Ground-state bootstrap of coupled anharmonic modes

On the whole of ℝ², with ħ = 1, H = ½(p_x² + p_y²) + V and
  V = −0.5x² + 0.5x⁴ + 0.5y⁴ + x²y² + 0.1xy.
Bound the ground energy E₀ on both sides.

Bounds, including derived ones, are rounded outwards (lower ones down, upper ones up). Widths and growth factors come from the printed numbers, and keep two significant digits.

The ground state is invariant under (x, y) → (−x, −y). The partial derivatives of V are
  V_x = 2x³ + 2xy² − x + 0.1y
  V_y = 2x²y + 2y³ + 0.1x
Stationarity, ⟨[H, O]⟩ = 0, gives
  O = xp_x: ⟨p_x²⟩ = 2⟨x⁴⟩ + 2⟨x²y²⟩ − ⟨x²⟩ + 0.1⟨xy⟩
  O = yp_y: ⟨p_y²⟩ = 2⟨x²y²⟩ + 2⟨y⁴⟩ + 0.1⟨xy⟩
  O = xp_y − yp_x: 0.1⟨x²⟩ + ⟨xy⟩ − 0.1⟨y²⟩ = 0
So E₀ = ⟨ε⟩, with ε = 1.5x⁴ + 3x²y² + 1.5y⁴ − x² + 0.2xy.

Every state has ⟨O†O⟩ ≥ 0, and the ground state also has ⟨O†[H, O]⟩ ≥ 0, as O cannot lower its energy. For O = ∂_x + W, with a polynomial W, these are ⟨P⟩ ≥ 0 and ⟨N⟩ ≥ 0, where
  P = xV_x + W² − W_x, N = ½V_xx − 2WV_x + 0.5|∇W|², and likewise in the other variables.

From below:
  O = ∂_x + 0.9x: P₁ = 2x⁴ + 2x²y² − 0.19x² + 0.1xy − 0.9
  O = ∂_y + 1.4y: P₂ = 2x²y² + 2y⁴ + 0.1xy + 1.96y² − 1.4
  ε − 0.5P₁ − 0.5P₂ = 0.5x⁴ + x²y² + 0.5y⁴ − 0.905x² + 0.1xy − 0.98y² + 1.15
This equals 0.64 + vᵀGv, where the positive pivots of G's Gaussian elimination show that it is a sum of squares:
  v = (y², xy, x², 1), G = [0.5, 0, 0.44, −0.49; 0, 0.12, 0, 0.05; 0.44, 0, 0.5, −0.4525; −0.49, 0.05, −0.4525, 0.51], pivots ≈ 0.50, 0.12, 0.11, 0.0049
Hence E₀ ≥ 0.64.

From above:
  O = ∂_x + 2x: N₃ = −8x⁴ − 8x²y² + 7x² − 0.4xy + y² + 1.5
  O = ∂_y + 2.1y: N₄ = −8.4x²y² − 8.4y⁴ + x² − 0.42xy + 3y² + 2.205
  −ε − 0.23N₃ − 0.23N₄ = 0.34x⁴ + 0.772x²y² + 0.432y⁴ − 0.84x² − 0.0114xy − 0.92y² − 0.85215
This equals −1.39 + vᵀGv:
  v = (y², xy, x², 1), G = [0.432, 0, 0.37, −0.46; 0, 0.032, 0, −0.0057; 0.37, 0, 0.34, −0.42; −0.46, −0.0057, −0.42, 0.53785], pivots ≈ 0.43, 0.032, 0.023, 0.018
Hence E₀ ≤ 1.39.

Give weight 1 to x and y and weight 2 to each momentum. Both conditions, for all O up to a total weight, and stationarity, for products of two such O, form a semidefinite program in the moments. Its least and greatest ⟨H⟩ bound E₀, and its duals are checked exactly. The width between the bounds is relative to the zero-point energy, E₀ − min V ≈ 1.12.

constraints | free moments | lower | upper | width | seconds
⟨V⟩ with position moments only | 8 | −0.1275 | none | — | 0.02
weight 2, without ⟨O†[H, O]⟩ ≥ 0 | 7 | 0.712 | none | — | 0.03
weight 2 (8 operators) | 7 | 0.712 | 1.358 | 0.58 | 0.05
weight 3 (16 operators) | 15 | 0.9899 | 1.043 | 0.047 | 0.07
weight 4 (30 operators) | 24 | 0.9934169 | 0.99397 | 4.9×10⁻⁴ | 0.2
weight 5 (50 operators) | 39 | 0.99342585 | 0.99342619 | 3.0×10⁻⁷ | 0.6

Trial states give E₀ ≤ 0.9999 (Hartree product) and E₀ ≤ 0.99342588 (44 oscillator states a variable). The bootstrap's upper bound passes the first at weight 4.

With constraints left out at weight 4, each bound's distance from the opposite end of the best interval, [0.99342585, 0.99342588], grows by the factor in brackets:

restriction | lower | upper
no product of two momenta | 0.99326 (×18) | 0.99409 (×1.2)
no O above weight 2 mixes variables | 0.9844 (×1000) | 1.025 (×58)
⟨O†O⟩ only without momenta | 0.888 (×12000) | 1.042 (×89)
no O of weight 4 acts on x | 0.9911 (×260) | 1.035 (×76)
no O of weight 4 acts on y | 0.9922 (×140) | 1.023 (×54)

The same constraints bound other means. The further columns are uncertified.

mean of | certified at weight 4 | a loose optimum at weight 2, without ⟨O†[H, O]⟩ ≥ 0 | Hartree product state
x² | [0.39328, 0.39424] | 0.55 | 0.39
y² | [0.31960, 0.32007] | 0.37 | 0.32
xy | [−0.007427, −0.007363] | −0.018 | 0 within 10⁻⁴
x⁴ | [0.41280, 0.41305] | 0.40 | 0.40
p_x² | [0.65983, 0.66024] | 0.46 | 0.66

The covariance of x and y is in [−0.007427, −0.007363], so they are anticorrelated. O = x − 0.09y − 0.07x³ + 0.01x²y − 0.06xy² has zero mean, ⟨O[H, O]⟩ ≤ 0.4137 and ⟨O²⟩ ≥ 0.3297, so E₁ − E₀ ≤ 1.255 (diagonalization gives 1.250). The harmonic approximation min V + ½Σω, with min V ≈ −0.1275 and ω ≈ 1.010, 1.421, gives 1.088, which is provably too high.